Casimir bounds for Fe₇ as a ring of 7 with third-neighbour bonds

All 7 sites are Fe³⁺ (s = 5/2). H = Σ J Sᵢ·Sⱼ over 14 bonds (model values, cm⁻¹):
J = 10 on 1–2, 1–4, 1–5, 1–7, 2–3, 2–5, 2–6, 3–4, 3–6, 3–7, 4–5, 4–7, 5–6, 6–7
Bound E₀, the lowest of its 279,936 energies, by splitting H into solvable pieces.

Bounds are rounded outwards (lower ones down, upper ones up). Gaps, the slack and its shares come from the printed numbers.

If H is a sum of pieces, E₀ is at least the sum of their lowest eigenvalues. S(A) sums the spins on the sites A, so S(A)² = Σ s(s+1) + 2Σ Sᵢ·Sⱼ. Two such spins of sizes a and b, coupled to c (written a ⊗ b → c), have S(A)·S(B) = [c(c+1) − a(a+1) − b(b+1)]/2. Images are under the 14 symmetries generated by (1 2)(3 7)(4 6) and (1 7 6 5 4 3 2).

Minimizing each bond, E₀ ≥ −14×10×(5/2)×(5/2 + 1) = −1225. That would need S₁·S(2,4,5,7) = −4×8.75 = −35, below its minimum −27.5.

A star is a site with some of its neighbours. A linear program shares the couplings among stars:
  5 S₁·S(2,4,5,7) ≥ −5×(5/2)×(10 + 1) = −137.5 [7 images]
Pairs in several pieces get their full J: 2×5 = 10 on 1–2, 1–4 (and pairs equivalent by symmetry). So E₀ ≥ −7×137.5 = −962.5. No weights do better: ⟨Sᵢ·Sⱼ⟩ = −7.5 on 1–2, 1–7, 2–3, 3–4, 4–5, 5–6, 6–7; −6.25 on 1–4, 1–5, 2–5, 2–6, 3–6, 3–7, 4–7 obeys all such inequalities at this energy. But it makes S(1,2,5)² = 26.25 + 2×(−7.5 − 2×6.25) = −13.75, below its minimum 0.75.

Adding triangles:
  2.5 S₁·S(2,7) ≥ −2.5×(5/2)×(5 + 1) = −37.5; likewise S₂·S(1,3), S₃·S(2,4), S₄·S(3,5), S₅·S(4,6), S₆·S(5,7) and S₇·S(1,6)
  2.5 S(1,2,5)² ≥ 2.5×(1/2)×(3/2) = 1.875; likewise S(1,4,5)², S(1,4,7)², S(2,3,6)², S(2,5,6)², S(3,4,7)² and S(3,6,7)²
Pairs in several pieces get their full J: 5 + 2×2.5 = 10 on 1–2; 2×5 = 10 on 1–4 (and pairs equivalent by symmetry). Subtract the squares' s(s+1) terms, 52.5×8.75 = 459.375. So E₀ ≥ −7×37.5 + 7×1.875 − 459.375 = −708.75. Bicliques such as S(1,3)·S(2,4,7) gain nothing.

S(A)², S(B)² and S(A)·S(B) commute, so mixed pieces are solvable too, bonded or not:
  (295/79) S(1…7)² ≥ (295/79)×(1/2)×(3/2) = 885/316
  (100/79) S₁·S(2,7) + (25/79) S(2,7)² is least at 5/2 ⊗ 5 → 5/2: (100/79)×(−15) + (25/79)×30 = −750/79 [7 images]
  −(320/79) S₁·S(3,6) + (100/79) S(3,6)² is least at 5/2 ⊗ 4 → 13/2: −(320/79)×10 + (100/79)×20 = −1200/79 [7 images]
Pairs in several pieces get their full J: 590/79 + 2×100/79 = 10 on 1–2; 590/79 + 50/79 − 2×320/79 = 0 on 1–3; 590/79 + 200/79 = 10 on 1–4 (and pairs equivalent by symmetry). Subtract the squares' s(s+1) terms, (3815/79)×(35/4) = 133525/316. So E₀ ≥ 885/316 − 7×750/79 − 7×1200/79 − 133525/316 = −46810/79.

Any state's mean energy bounds E₀ from above. A collinear state with 2, 4, 6 down frustrates 1–5, 1–7, 2–6, 3–7 and gives −10×62.5 + 4×62.5 = −375. In a coupled state Sᵢ acts as gᵢS(A) (projection theorem), with g = 1 at first. Joining A to B adds the energy K times the product S(A)·S(B), where K = Σ J gᵢgⱼ over the bonds between them:
  Align S(1,3) to 5: g = 1/2.
  Align S(5,7) to 5: g = 1/2.
  S(1,3) with S₂, 5 ⊗ 5/2 → 5/2: product (8.75 − 30 − 8.75)/2 = −15, K = 2×10×(1/2) = 10, energy −150; g scales by (30 − 15)/8.75 = 12/7 and −5/7.
  S(5,7) with S₆, 5 ⊗ 5/2 → 5/2: product (8.75 − 30 − 8.75)/2 = −15, K = 2×10×(1/2) = 10, energy −150; g scales by (30 − 15)/8.75 = 12/7 and −5/7.
  S(1,2,3) with S(5,6,7), 5/2 ⊗ 5/2 → 3: product (12 − 8.75 − 8.75)/2 = −2.75, K = 3×10×(6/7)×(6/7) + 2×10×(−5/7)×(6/7) + 10×(−5/7)×(−5/7) = 730/49, energy −4015/98; g scales by 1/2 and 1/2.
  S(1,2,3,5,6,7) with S₄, 3 ⊗ 5/2 → 1/2: product (0.75 − 12 − 8.75)/2 = −10, K = 4×10×(3/7) = 120/7, energy −1200/7.
So E₀ ≤ −2×150 − 4015/98 − 1200/7 = −50215/98, with S = 1/2.

method | certified E₀ | relative gap to −576.98
14 bonds | ≥ −1225.00 | 112%
+ 77 stars | ≥ −962.50 | 67%
+ 7 triangles | ≥ −708.75 | 23%
+ 21 bicliques | ≥ −708.75 | 23%
15 pieces as above | ≥ −592.54 | 2.7%
SDP, ⟨O†O⟩ ≥ 0 for O linear in the spins (3 moments, <0.1 s) | ≥ −688.14 | 19%
SDP, O quadratic (27 moments, <0.1 s) | ≥ −587.32 | 1.8%
collinear | ≤ −375.00 | 35%
coupled | ≤ −512.39 | 11%
matrix-product state (54 multiplets kept, S = 1/2, 1 s) | ≤ −576.98 | 0

Uncertified ⟨Sᵢ·Sⱼ⟩, averaged over images, in the matrix-product state (coupled state in brackets): −6.56 (−5.80) on 1–2, −1.68 (−1.52) on 1–4. The last split's slack, −576.98 + 592.54 = 15.56, divides among its pieces by how far their means in that state (from unrounded correlations) exceed their minima:
piece | mean | minimum | share with images
−(320/79) S₁·S(3,6) + (100/79) S(3,6)² | −13.88 | −1200/79 | 59%
(100/79) S₁·S(2,7) + (25/79) S(2,7)² | −8.59 | −750/79 | 41%
(295/79) S(1…7)² | 885/316 | 885/316 | 0%